Weighted Anderson clusters for a spin-(½, 1) Heisenberg strip with two sites, two triangles and three squares per cell

Each cell n ∈ ℤ has spins aₙ and bₙ of lengths ½ and 1 (ħ = 1), and

H = Σₙ [aₙ·bₙ + bₙ·aₙ₊₁ + aₙ·bₙ₊₁ + bₙ·aₙ₊₂ + aₙ·aₙ₊₂].

Bound the ground-state energy per cell, e, by sharing each coupling among its copies in a finite cluster, equally and then optimally.

Gaps come from the printed, rounded bounds.

If the translates of K add up to H, then e is at least K's lowest level. All bounds are verified and rounded outwards. On the consecutive sites a₁, b₁, a₂, b₂, a₃ (written a₁…a₃), equal shares give

K = (1/2) (a₁·b₁ + a₂·b₂ + b₁·a₂ + b₂·a₃) + a₁·b₂ + b₁·a₃ + a₁·a₃.

The sectors of K begin at −2.882 for total spin ½ (6 multiplets), −1.948 for 3/2 (7), −0.329 for 5/2 (4) and 2.25 for 7/2 (1). The lowest is a root of 64λ³ + 240λ² + 132λ − 81. So e ≥ −2.882.

The lowest multiplet has ⟨a₁·b₁⟩ = −0.44 and ⟨a₂·b₂⟩ = −0.73; ⟨b₁·a₂⟩ = −0.73 and ⟨b₂·a₃⟩ = −0.44. To first order, moving part of a positive coupling to a copy with a higher mean raises the level. Optimizing and rounding gives

K = a₁·b₁ + b₂·a₃ + a₁·b₂ + b₁·a₃ + a₁·a₃.

The sectors of K begin at −2.75 for total spin ½, −2.75 for 3/2, −0.75 for 5/2 and 2.25 for 7/2. So e ≥ −2.75. These shares leave a₂ out altogether.

Matrix-product states of bond dimension χ give e ≤ −2.025 (χ = 2), −2.177 (χ = 4) and −2.232 (χ = 8 to 48). For 8 of the 12 clusters tried, picked by their results, the table has the lower bound with equal shares, that level's total spin, and the bound with optimized shares. A gap is the distance to −2.232 as a fraction of |e| ≈ 2.232.

cluster | spins | states | equal shares | total spin | gap | optimized | gap | time
a₁…a₃ | 5 | 72 | −2.882 | ½ | 29% | −2.75 | 23% | 0.03 s
a₁…b₃ | 6 | 216 | −2.586 | 3/2 | 16% | −2.535 | 14% | 0.08 s
b₁…b₄ | 7 | 648 | −2.404 | 5/2 | 7.7% | −2.332 | 4.5% | 0.1 s
a₁…b₄ | 8 | 1296 | −2.408 | 2 | 7.9% | −2.284 | 2.3% | 0.2 s
a₁…a₅ | 9 | 2592 | −2.435 | 3/2 | 9.1% | −2.273 | 1.8% | 0.4 s
b₁…b₅ | 9 | 3888 | −2.344 | 3 | 5.0% | −2.272 | 1.8% | 0.4 s
a₁…b₅ | 10 | 7776 | −2.360 | 5/2 | 5.7% | −2.261 | 1.3% | 2 s
a₁…a₆ | 11 | 15552 | −2.384 | 2 | 6.8% | −2.256 | 1.1% | 6 s

So −2.256 ≤ e ≤ −2.232. The lower bound comes from the row a₁…a₆, by a separate certificate that is not printed. Optimized, b₁…b₄ already beats the −2.344 of nine spins with equal shares.

On a₁…a₆, the rounded shares below, listed from left to right, prove e ≥ −2.270. This cluster's −2.256 in the table above uses the shares before rounding. At the optimum, some state of the lowest level gives all copies of a term one mean. The means are uncertified.

term | copies' means at equal shares | new shares | common mean at the optimum | trial state
aₙ·bₙ | −0.70, −0.61, −0.58, −0.56, −0.68 | 0.04, 0.05, 0.45, 0.46, 0 | −0.621 | −0.625
bₙ·aₙ₊₁ | −0.68, −0.56, −0.58, −0.61, −0.70 | 0, 0.46, 0.45, 0.05, 0.04 | −0.621 | −0.625
aₙ·bₙ₊₁ | −0.77, −0.66, −0.59, −0.65 | 0.07, 0.05, 0.44, 0.44 | −0.614 | −0.590
bₙ·aₙ₊₂ | −0.65, −0.59, −0.66, −0.77 | 0.43, 0.45, 0.05, 0.07 | −0.614 | −0.590
aₙ·aₙ₊₂ | 0.22, 0.20, 0.20, 0.22 | 0.24, 0.26, 0.25, 0.25 | 0.214 | 0.197

Periodic rings have the uncertified energies per cell −2.2391 for 5 cells (inside [−2.256, −2.232]) and −2.2410 for 6 (inside).

With coupling J on aₙ·aₙ₊₂, the cluster a₁…a₃ has these rounded best shares. The upper bounds use χ ≤ 16.

J | equal-share bound | shares of aₙ·bₙ | bₙ·aₙ₊₁ | e ≥ | e ≤
0.25 | −3.029 | 1, 0 | 0, 1 | −2.9375 | −2.385
0.5 | −2.977 | 1, 0 | 0, 1 | −2.875 | −2.333
1.5 | −2.810 | 1, 0 | 0, 1 | −2.625 | −2.137
2 | −2.785 | 1, 0 | 0, 1 | −2.5 | −2.050